Raising a lower bound with batches of operators: 6 electrons in 5 orbitals of performic acid with its O1–C–O3–O4 dihedral at 60°

Performic acid (CH₂O₃, SMILES O=COO, with its heavy atoms numbered from the left), turned about its C–O3 bond so that the dihedral O1–C–O3–O4 is 60° (from 0°). Bond lengths in Å: O1–C 1.20; C–O3 1.32. We keep 6 electrons in 5 delocalized RHF/6-31G orbitals, named by their main parts, and freeze the other 26. Filled in the mean field: 1 = σ(C–O3), 2 = p(O3) + π(O1–C), 3 = p(O3) − π(O1–C). Empty: 4 = π*(O1–C), 5 = σ*(C–O3).

Let a_p and b_p remove an up and a down electron from orbital p, and E_pq = a_p†a_q + b_p†b_q. Then H = Σ h_pq E_pq + ½ Σ (pq|rs) (E_pq E_rs − δ_qr E_ps) is defined by these rounded integrals, with h_pq = h_qp and (pq|rs) = (qp|rs) = (rs|pq). Any others are set to zero. That can drop small repulsion integrals. With that and the rounding, this H is only a model of the active space. Energies are in millihartree.
h11 = −4043, h22 = −2928, h33 = −2649, h44 = −2257, h55 = −2549, h12 = 18, h13 = 2, h14 = −26, h15 = 282, h23 = −374, h24 = 47, h34 = −205, h35 = 16, h45 = 25
(11|11) = 869, (11|22) = 556, (11|33) = 462, (11|44) = 448, (11|55) = 717, (22|22) = 502, (22|33) = 458, (22|44) = 415, (22|55) = 509, (33|33) = 473, (33|44) = 447, (33|55) = 449, (44|44) = 551, (44|55) = 483, (55|55) = 670
(12|12) = 50, (13|13) = 26, (14|14) = 17, (15|15) = 172, (23|23) = 192, (24|24) = 70, (25|25) = 23, (34|34) = 108, (35|35) = 16, (45|45) = 30
(11|12) = −2, (11|14) = 8, (11|15) = −102, (11|23) = 152, (11|24) = −33, (11|25) = 2, (11|34) = 94, (11|35) = −5, (11|45) = −13, (22|12) = −4, (22|14) = 6, (22|15) = −69, (22|23) = 97, (22|24) = 14, (22|34) = 31, (22|35) = −2, (22|45) = −3, (33|12) = −3, (33|13) = −2, (33|14) = 2, (33|15) = −33, (33|23) = 2, (33|24) = 42, (33|34) = −37, (33|35) = −4, (44|13) = −4, (44|14) = −7, (44|15) = 71, (44|23) = −89, (44|24) = −26, (44|25) = −3, (44|34) = −13, (44|35) = −2, (44|45) = 3, (55|12) = −4, (55|14) = 5, (55|15) = −29, (55|23) = 81, (55|24) = −42, (55|25) = −2, (55|34) = 76, (55|45) = −3
(12|13) = 29, (12|14) = −6, (12|15) = 2, (12|23) = 2, (12|24) = −4, (12|25) = −13, (12|34) = 5, (12|35) = −23, (12|45) = −20, (13|14) = 8, (13|15) = −5, (13|23) = 7, (13|25) = −19, (13|34) = 2, (13|35) = −11, (14|15) = −13, (14|23) = 11, (14|24) = 3, (14|25) = −13, (14|35) = 4, (14|45) = 17, (15|23) = −112, (15|24) = −46, (15|25) = −5, (15|34) = −7, (15|45) = 6, (23|25) = 3, (23|34) = 85, (23|45) = −7, (24|25) = 2, (24|34) = −68, (24|35) = −2, (25|35) = 7, (25|45) = −9, (34|35) = 2, (34|45) = −3, (35|45) = 12

E₀ is the lowest energy of this finite-basis H for N↑ = 3 up and N↓ = 3 down electrons. Write u_p = a_p†a_p and d_p = b_p†b_p for the occupations. ⟨H⟩ is linear in the moments, the expectation values of normal-ordered products, which make up the reduced density matrices (RDMs). As H is real, we can take the state to be real, so that a product and its adjoint have the same moment. We also average every state over exchanging up and down, so that ⟨d1⟩ = ⟨u1⟩ and so on. Minimizing ⟨H⟩ over all values of the moments that meet a chosen set of necessary conditions is a semidefinite program, and gives a lower bound (the variational 2-RDM method, or bootstrap).

The N-representability conditions that we impose are:
- Sum rules: ⟨(N↑ − 3)X⟩ = ⟨(N↓ − 3)X⟩ = 0, where X is 1, a_p†a_q or b_p†b_q.
- Box bounds: a product of occupations has a moment between 0 and 1, and any other moment is within ±0.5.
- ⟨A†A⟩ ≥ 0 for each single operator A that is a product of one or two creators or annihilators.
- The square O†O has ⟨O†O⟩ ≥ 0 for every real combination O of the operators in a chosen basis, so that their moment matrix ⟨A†B⟩ is positive semidefinite. It has a block for each way of changing N↑ and N↓, up to exchanging them: a†a (with b†b and 1), a†b, aa, ba, a†a†, a†b†, a and a†. Complete blocks give the P (pair), Q (hole pair) and G (particle–hole) conditions.

This H is small enough to diagonalize, so we do that first. To make a trial state, we take the main kets of the exact lowest state, and optimize and round their amplitudes. This trial state, which we don't normalize, gives an upper bound. In its kets, pq creates the singlet pair a_p†b_q† + a_q†b_p†, and pp creates a_p†b_p†.
ψ = 200|11 22 33⟩ − 26|11 22 44⟩ − 16|11 23 44⟩ − 13|11 33 44⟩ − 13|22 33 55⟩ − 5|11 24 33⟩ + 4|11 22 34⟩ + 3|15 24 33⟩ − 2|11 33 55⟩ − 2|12 33 45⟩ + 2|22 44 55⟩ − |14 22 35⟩ + |22 33 45⟩ + |23 44 55⟩
Its energy is U ≈ −12072.089, and its correlation energy, counted from its first ket, is 44. The orbitals hold 1.99, 1.98, 1.95, 0.07 and 0.01 electrons. By the gap we mean U minus the lower bound, and by a gain or loss a rise or fall of the lower bound. We also solve with complete blocks beforehand, and use that bound and E₀ to judge our progress and decide when to stop.

We start from 108 operators, and add 5 by a quick search that, after each solve, takes the candidate with the highest estimated gain per operator. That gives this basis:
Complete blocks: a, a†
Block a†a: all but a1†a2, a2†a1, a2†a4, a4†a2, a5†a2, b1†b2, b2†b1, b2†b3, b2†b5, b3†b2, b4†b2 and b5†b2
Block a†b: all but a1†b2, a2†b1, a2†b4, a2†b5, a3†b2, a4†b2 and a5†b2
Block aa: all but a2a1, a3a2, a4a2 and a5a2
Block ba: all but b2a1, b1a2, b3a2, b4a2, b5a2, b2a3, b2a4 and b2a5
Block a†a†: all but a1†a2†, a2†a3†, a2†a4† and a2†a5†
Block a†b†: all but a1†b2†, a2†b1†, a2†b3†, a2†b4†, a2†b5†, a3†b2†, a4†b2† and a5†b2†
The bound is then −12372.

For a large molecule, one solve for each operator is too slow, so here we add batches of up to 4. A candidate is an operator or small group that would give its block a negative eigenvalue at the minimizer, and its square is that of the lowest eigenvector. In each round we shortlist up to 80 candidates, by cheap estimates that use ψ. Choices are made before rounding, and ties or very near ties are broken arbitrarily. Gains, losses and computed bounds follow from the rounded gaps, so a very small gain or loss shows as zero. Moments, matrix entries, weights and other diagnostics are each rounded from unrounded values, so they can disagree in the last digits, or show as zero when small. Numbers are computed in floating point unless they are called proved. Proved bounds are rounded outwards, and the windows between them come from the printed numbers, as do percentages. By the minimizer we mean the optimal moments, taken near their analytic centre if they aren't unique.

If a square averages to −v at the minimizer, forcing it up to zero should raise the bound by about kv²/2, where k is its stiffness. A new operator often gains more than that, since it allows other squares too. One extra solve gives the stiffness of every square: 1/k = gᵀ(∇²Φ)⁻¹g, where g is the gradient of that average with respect to the independent moments, and Φ = −μ Σ log det is the interior-point solver's barrier, summed over the blocks and scalar inequalities, at the central path's point with μ = gap/200.

Candidates can overlap, if they push the minimizer the same way. With C_ij = g_iᵀ(∇²Φ)⁻¹g_j, the overlap of two is C_ij/√(C_ii C_jj), and a batch's joint estimate is the maximum of w·v − wᵀCw/2 over weights w ≥ 0. We fill batches in several ways: by violation per operator, by estimate per operator, by whatever adds most to the joint estimate per operator, and by estimate within each of the two most promising blocks, if that gives a full batch that is new. We then solve again for each batch and keep the best. The gains of single candidates and pairs are shown only for comparison, and the pairs are mostly those with the lowest and highest overlaps.

The dual solution is a certificate: it writes ⟨H⟩ as the bound plus nonnegative terms, such as weighted squares. A term's slack is its value in ψ, so the slacks add up to the gap and show where the bound, or ψ, falls short. In a tight certificate, an operator's square can therefore have a large weight only if the operator nearly annihilates ψ. A certificate's split into squares isn't unique, so squares that we quote in different places can come from different splits.

Round 1. The gap is 300.
Terms with most slack, taking at most one from each block: 116(0.5 + ⟨a1†b1†b3a2⟩) has 58; 92(0.5 − ⟨a1†b5†b3a2⟩) has 46.
The off-diagonal moments that lower the minimizer's energy most, relative to ψ, are ⟨a1†b1†b3a2⟩ = −0.5 (0.00 in ψ; coefficient 116 in ⟨H⟩, counting every term with this moment), ⟨a1†b5†b3a2⟩ = 0.5 (0.00 in ψ; coefficient −92 in ⟨H⟩) and ⟨a2†b3†b4a4⟩ = 0.24 (0.08 in ψ; coefficient −272 in ⟨H⟩).
The candidates in any of the batches:
add | lowest eigenvector of the enlarged matrix | eigenvalue −v | eigenvector's square in ψ | k | kv²/2 | gain
a1†a2 | 0.7 a1†a2 − 0.2 b4†b5 − 0.2 b1†b4 − 0.2 b3†b5 + … | −1.7 | 0.05 | 83 | 120 | 238
a2†a1 | 0.7 a2†a1 − 0.2 b1†b4 − 0.2 b4†b5 + 0.2 b1†b3 + … | −1.6 | 0.09 | 76 | 97 | 204
b1†b2 | 0.7 b1†b2 − 0.2 a4†a5 − 0.2 a3†a5 − 0.2 a1†a4 + … | −1.7 | 0.05 | 83 | 120 | 238
b2†b1 | 0.7 b2†b1 − 0.2 a1†a4 − 0.2 a4†a5 + 0.2 a1†a3 + … | −1.6 | 0.09 | 76 | 97 | 205
b4†b2 | 0.7 a1†a5 + 0.6 a3†a4 − 0.3 b4†b2 + 0.2 b3†b4 + … | −0.10 | 0.071 | 4700 | 24 | 31
a2†b1 | 0.7 a2†b1 − 0.3 a1†b1 − 0.3 a1†b3 + 0.3 a1†b4 + … | −1.0 | 0.01 | 55 | 28 | 75
a2†b4 | 0.7 a2†b4 − 0.4 a1†b3 + 0.3 a1†b1 − 0.3 a1†b4 + … | −1.0 | <0.01 | 280 | 140 | 85
a2†b5 | 0.7 a2†b5 + 0.4 a1†b3 − 0.4 a1†b1 + 0.4 a1†b4 + … | −1.0 | <0.01 | 110 | 55 | 102
a4†b2 | 0.6 a4†b2 + 0.5 a1†b1 − 0.5 a3†b1 + 0.2 a3†b4 + … | −0.59 | 0.42 | 340 | 59 | 40
a2†b3† | 0.7 a2†b3† − 0.4 a1†b5† + 0.4 a1†b1† + 0.4 a1†b4† + … | −0.89 | 0.004 | 850 | 337 | 135
a2†b4† | 0.7 a2†b4† − 0.4 a1†b5† − 0.4 a1†b1† + 0.4 a1†b4† + … | −0.81 | 0.001 | 260 | 85 | 64
a3†b2† | 0.7 a3†b2† − 0.4 a5†b1† + 0.4 a1†b1† + 0.4 a4†b1† + … | −0.89 | 0.004 | 850 | 337 | 135
a4†b2† | 0.7 a4†b2† − 0.4 a5†b1† − 0.4 a1†b1† + 0.4 a4†b1† + … | −0.81 | 0.001 | 260 | 85 | 64
Some pairs of them:
one | other | overlap | gain from both
b1†b2 | b4†b2 | 0.00 | 268
a2†b1 | a2†b4 | −0.06 | 161
a2†b3† | a3†b2† | 1.00 | 148
a2†b4† | a4†b2† | 1.00 | 70
The batches:
filled by | candidates | sum of estimates | joint estimate | gain
most violated | a1†a2; b1†b2; b2†b1; a2†a1 | 434 | 123 | 240
highest estimates | a2†b3†; a3†b2†; a2†b4; b1†b2 | 934 | 408 | 274
best joint estimate | a2†b3†; a2†b4†; b1†b2; b4†b2 | 566 | 482 | 285
block a†b† only | a2†b3†; a3†b2†; a2†b4†; a4†b2† | 844 | 422 | 212
block a†b only | a2†b4; a4†b2; a2†b5; a2†b1 | 282 | 213 | 269
We keep b1†b2, b4†b2, a2†b3† and a2†b4†.

Round 2. The gap is 14.56.
Off the diagonal, the energy is lowered most by ⟨a2†b3†b4a4⟩ = 0.11 (0.08 in ψ; coefficient −272 in ⟨H⟩), ⟨a2†b3†b2a3⟩ = −0.016 (0.006 in ψ; coefficient 384 in ⟨H⟩), ⟨a3†a4⟩ = 0.021 (0.015 in ψ; coefficient −820 in ⟨H⟩) and ⟨a1†b2†b4a5⟩ = 0.052 (0.024 in ψ; coefficient −184 in ⟨H⟩).
The candidates in any of the batches:
add | eigenvector | −v | in ψ | k | kv²/2 | gain
a1†a2 | 0.7 a1†a2 + 0.7 b1†b2 − 0.2 b5†b4 − 0.2 a5†a4 + … | −0.0034 | 0.0050 | 41000 | 0.24 | 0.38
a2†a4 | 0.7 a2†a4 + 0.6 b2†b4 − 0.3 a3†a4 − 0.2 a1†a5 + … | −0.018 | 0.0051 | 13000 | 2.1 | 3.31
a4†a2 | 0.6 b2†b4 − 0.5 b3†b4 − 0.3 b1†b5 + 0.1 a4†a2 + … | −0.012 | 0.0028 | 47000 | 3.4 | 3.78
b2†b3 | 0.6 a2†a3 + 0.6 b2†b3 − 0.2 u4 − 0.2 d4 + … | −0.015 | 0.0022 | 15000 | 1.7 | 3.19
b3†b2 | 0.5 b3†b2 + 0.5 a3†a2 − 0.3 u4 − 0.3 d4 + … | −0.0045 | 0.0021 | 39000 | 0.39 | 0.88
a3†b2 | 0.6 a3†b3 − 0.5 a3†b2 − 0.5 a2†b2 + 0.2 a1†b1 + … | −0.0094 | 0.0019 | 27000 | 1.2 | 1.99
a4†b2 | 0.7 a3†b4 + 0.7 a1†b5 − 0.1 a2†b2 + 0.1 a4†b2 + … | −0.016 | 0.0061 | 16000 | 2.0 | 2.73
a1†b2† | 0.9 a1†b2† + 0.2 a1†b3† + 0.2 a3†b1† − 0.1 a3†b5† + … | −0.011 | 0.0056 | 36000 | 2.2 | 2.82
a2†b1† | 0.9 a2†b1† + 0.2 a3†b1† + 0.2 a1†b3† − 0.1 a5†b3† + … | −0.011 | 0.0055 | 36000 | 2.2 | 2.83
a3†b2† | 0.7 a3†b2† + 0.7 a2†b3† − 0.2 a4†b4† + 0.05 a2†b4† + … | −0.029 | 0.0033 | 11000 | 4.6 | 6.90
a4†b2† | 0.6 a4†b2† + 0.6 a2†b4† − 0.3 a3†b4† − 0.3 a4†b3† + … | −0.0087 | 0.0018 | 16000 | 0.61 | 1.52
Some pairs of them:
one | other | overlap | gain from both
a2†a4 | a4†b2† | 0.77 | 3.57
a4†a2 | b2†b3 | −0.27 | 7.32
b2†b3 | a4†b2† | −0.02 | 4.76
a1†b2† | a2†b1† | 0.99 | 3.90
The batches:
filled by | candidates | sum of estimates | joint estimate | gain
most violated | a3†b2†; a2†a4; a4†b2; b2†b3 | 10.4 | 6.2 | 9.65
highest estimates | a3†b2†; a4†a2; a1†b2†; a2†b1† | 12.4 | 8.2 | 10.17
best joint estimate | a3†b2†; a4†a2; a3†b2; a1†a2 | 9.44 | 9.4 | 9.12
block a†a only | a4†a2; a2†a4; b2†b3; b3†b2 | 7.59 | 6.9 | 8.27
block a†b† only | a3†b2†; a1†b2†; a2†b1†; a4†b2† | 9.61 | 5.8 | 9.54
We keep a4†a2, a1†b2†, a2†b1† and a3†b2†.

Round 3. The gap is 4.39.
Slack in each block or other part of the certificate, leaving out any that rounds to zero: single operators 0.03, a†a 2.37, a†b 0.63, ba 0.16, a†a† 0.09, a†b† 1.11.
Terms with most slack: the square of b1†b2 + 0.54 a2†a5 + 0.48 d4 − 0.54 + … with weight 121 has 1.1; the square of a2†b1† + 0.98 a1†b2† − 0.61 a2†b2† − 0.35 a3†b3† + … with weight 142 has 0.5.
Off the diagonal, the energy is lowered most by ⟨a1†b1†b5a5⟩ = −0.069 (−0.064 in ψ; coefficient 344 in ⟨H⟩), ⟨a1†b2†b5a4⟩ = 0.037 (0.010 in ψ; coefficient −52 in ⟨H⟩), ⟨d1a1†a5⟩ = 0.0026 (−0.0009 in ψ; coefficient −408 in ⟨H⟩) and ⟨d1a3†a4⟩ = 0.0115 (0.0148 in ψ; coefficient 376 in ⟨H⟩).
The candidates in any of the batches:
add | eigenvector | −v | in ψ | k | kv²/2 | gain
a1†a2 | 0.6 a1†a2 + 0.5 b1†b2 − 0.3 a1†a3 − 0.3 b1†b3 + … | −0.00084 | 0.0050 | 270000 | 0.10 | 0.09
a2†a1 | 0.6 a2†a1 − 0.6 b4†b5 − 0.3 a4†a5 + 0.2 a3†a1 + … | −0.0064 | 0.0018 | 12000 | 0.25 | 0.88
a2†a4 | 0.7 a2†a4 + 0.7 b2†b4 − 0.05 a4†a3 − 0.05 b4†b3 + … | −0.0019 | 0.00028 | 110000 | 0.20 | 0.28
b2†b1 | 0.6 b2†b1 − 0.6 a4†a5 − 0.3 b4†b5 + 0.3 b3†b1 + … | −0.0063 | 0.0017 | 12000 | 0.24 | 0.75
a2†b1 | 0.6 a2†b1 − 0.6 a1†b5 + 0.4 a3†b1 − 0.3 a4†b5 + … | −0.0024 | 0.00030 | 3100 | 0.01 | 0.26
a2†b4 | 0.7 a1†b5 + 0.6 a2†b4 + 0.3 a3†b4 + 0.09 a4†b4 + … | −0.0043 | 0.00031 | 19000 | 0.18 | 0.26
a3†b2 | 0.6 a1†b5 + 0.5 a3†b2 + 0.3 a2†b3 + 0.3 a2†b2 + … | −0.0023 | 0.00038 | 49000 | 0.13 | 0.18
a4†b2 | 0.7 a1†b5 + 0.6 a3†b4 + 0.2 a4†b4 + 0.08 a4†b2 + … | −0.0042 | 0.00072 | 51000 | 0.45 | 0.52
a2†b5† | 0.7 a2†b5† − 0.6 a1†b4† + 0.3 a3†b5† + 0.2 a1†b1† + … | −0.0066 | 0.0016 | 11000 | 0.24 | 0.79
a5†b2† | 0.7 a5†b2† − 0.6 a4†b1† + 0.3 a5†b3† + 0.2 a1†b1† + … | −0.0066 | 0.0016 | 11000 | 0.24 | 0.78
Some pairs of them:
one | other | overlap | gain from both
a1†a2 | a4†b2 | −0.23 | 0.67
a2†a1 | b2†b1 | 1.00 | 0.96
a2†b5† | a5†b2† | 1.00 | 0.84
The batches:
filled by | candidates | sum of estimates | joint estimate | gain
most violated | a2†b5†; a5†b2†; a2†a1; b2†b1 | 0.97 | 0.25 | 1.21
highest estimates | a4†b2; a2†b5†; a5†b2†; a2†a1 | 1.18 | 0.70 | 1.62
best joint estimate | a4†b2; b2†b1; a3†b2; a1†a2 | 0.92 | 1.1 | 1.52
block a†b only | a4†b2; a2†b4; a3†b2; a2†b1 | 0.77 | 0.94 | 1.24
block a†a only | a2†a1; b2†b1; a2†a4; a1†a2 | 0.79 | 0.46 | 1.17
We keep a2†a1, a4†b2, a2†b5† and a5†b2†. The operator a2†a1 + 0.7 a3†a1 puts an electron into the combination of orbitals φ2 + 0.7φ3 (where φ_p is orbital p), which already holds 1.00 up electrons. So its square averages to only 0.0010 in ψ, against 0.012 for a2†a1 alone. The new certificate has a2†a1 in the square of a2†a1 − 0.83 a4†a5 + 0.44 a3†a1 + 0.5 + …, with weight 167.

Round 4. The gap is 2.770.
Slack by part: a†a 1.55, a†b 0.37, ba 0.17, a†a† 0.06, a†b† 0.62.
Terms with most slack: the square of a1†a5 + 0.89 b1†b5 + 0.86 u4 − 1.4 + … with weight 521 has 0.6; the square of a2†b2 − 0.72 a4†b4 − 0.54 a2†b3 + 0.51 a1†b1 + … with weight 95 has 0.23.
The candidates in any of the batches:
add | eigenvector | −v | in ψ | k | kv²/2 | gain
a2†a4 | 0.7 a2†a4 + 0.7 b2†b4 + 0.2 a2†a5 − 0.06 b4†b3 + … | −0.0014 | 0.00022 | 150000 | 0.15 | 0.161
a5†a2 | 0.5 b1†b4 + 0.5 b1†b5 − 0.4 a2†a5 − 0.021 a5†a2 + … | −0.00023 | 0.00063 | 490000 | 0.013 | 0.075
b2†b5 | 0.6 b2†b5 + 0.4 b2†b4 − 0.3 a2†a5 + 0.2 b3†b5 + … | −0.00038 | 0.00043 | 190000 | 0.014 | 0.040
b5†b2 | 0.7 a2†a5 − 0.4 a1†a4 − 0.3 a1†a5 + 0.03 b5†b2 + … | −0.00048 | 0.00089 | 180000 | 0.021 | 0.095
a2†b4 | 0.8 a2†b4 − 0.5 a1†b5 − 0.2 a3†b4 + 0.2 a5†b5 + … | −0.0012 | 0.00027 | 110000 | 0.079 | 0.218
b3a2, b2a3 | 0.8 b4a4 + 0.6 b5a5 + 0.1 b3a3 + 0.07 b5a1 + … | −0.0017 | 0.00034 | 58000 | 0.084 | 0.102
b4a2 | 0.8 b5a5 + 0.5 b4a3 − 0.3 b4a2 + 0.3 b4a4 + … | −0.0013 | 0.00079 | 42000 | 0.035 | 0.059
b2a4 | 0.8 b5a5 + 0.5 b3a4 − 0.3 b2a4 + 0.3 b4a4 + … | −0.0013 | 0.00079 | 42000 | 0.035 | 0.059
a1†a2† | 0.7 a1†a3† + 0.7 a1†a2† − 0.1 a3†a4† + 0.06 a1†a4† + … | −0.00056 | 0.000054 | 340000 | 0.053 | 0.125
a2†a4† | 0.7 a2†a4† − 0.6 a3†a4† − 0.4 a1†a5† + 0.1 a1†a4† + … | −0.00046 | 0.00015 | 400000 | 0.042 | 0.177
a4†b2† | 0.5 a2†b4† + 0.5 a4†b2† − 0.3 a3†b4† − 0.3 a4†b3† + … | −0.00081 | 0.00091 | 260000 | 0.085 | 0.154
Some pairs of them:
one | other | overlap | gain from both
a2†a4 | a4†b2† | 0.61 | 0.194
b5†b2 | a2†a4† | −0.55 | 0.311
b4a2 | b2a4 | 1.00 | 0.064
The batches:
filled by | candidates | sum of estimates | joint estimate | gain
most violated | a2†a4; b4a2; b2a4; a2†b4 | 0.299 | 0.25 | 0.425
highest estimates | a2†a4; a2†b4; a4†b2†; a1†a2† | 0.367 | 0.27 | 0.461
best joint estimate | a2†a4; a2†a4†; b5†b2; b4a2 | 0.248 | 0.43 | 0.657
block a†a only | a2†a4; b5†b2; b2†b5; a5†a2 | 0.198 | 0.17 | 0.334
block ba only | b3a2, b2a3; b4a2; b2a4 | 0.154 | 0.13 | 0.181
We keep a2†a4, b5†b2, b4a2 and a2†a4†.

With 16 operators added, the bound is −12074.202 and the gap is 2.113. We stop here, because little is left to gain in this way.

To judge what completing one block would gain, we can add up kv²/2 over the negative eigenvectors that it would have at the last minimizer:
block | lowest eigenvalue | Σ kv²/2 | gain
a†a | −0.00013 | 0.007 | 0.038
a†b | −0.0010 | 0.046 | 0.131
aa | 0.0006 | 0 | 0.000
ba | −0.0023 | 0.12 | 0.134
a†a† | −0.00030 | 0.032 | 0.064
a†b† | −0.00016 | 0.010 | 0.019
Completing every block, which gives all of P, Q and G, would leave a gap of 1.748. Adding the T1 and T2 conditions as well, ⟨O†O + OO†⟩ ≥ 0 for every cubic O, would leave 0.760.

The sum-of-squares certificate for the conditions that we chose, rounded to rational numbers and verified in exact arithmetic, proves E₀ ≥ −12074.203. These are some of its main squares:
weight | operator | slack
867 | a1†a5 + 0.68 b1†b5 − 0.3 a2†a4 − 0.44 + … | 0.40
224 | a2†a4 − 0.54 b3†b4 + 0.36 b2†b4 − 0.55 + … | 0.08
210 | a2†b2† + 0.79 a3†b3† + 0.47 a2†b3† + 0.46 a3†b2† + … | 0.06
153 | b1†b5 − 0.71 b3†b4 + 0.52 u4 − 1.22 + … | 0.10
146 | a3†b2† + 0.99 a2†b3† − 0.54 a3†b3† + 0.33 a3†b4† + … | 0.01
82 | a3†a4 − 0.67 d4 − 0.51 u3 + 1.33 + … | 0.04
Since a1†a5 puts an electron into the nearly full σ(C–O3), it nearly annihilates ψ, and its square averages to only 0.0051 there.
Since a2†a4 puts an electron into the nearly full p(O3) + π(O1–C), it nearly annihilates ψ, and its square averages to only 0.012 there.
The operator a2†b2† + 0.7 a3†b2† puts an electron into the combination of orbitals φ2 + 0.7φ3, which already holds 1.00 up electrons. So its square averages to only 0.00019 in ψ, against 0.0041 for a2†b2† alone.

With the trial state, we have proved −12074.203 ≤ E₀ ≤ −12072.088, a window of 2.115, or 4.8% of ψ's correlation energy. Our earlier diagonalization gave E₀ ≈ −12072.847, so the lower bound is off by 1.356 and the upper by 0.759.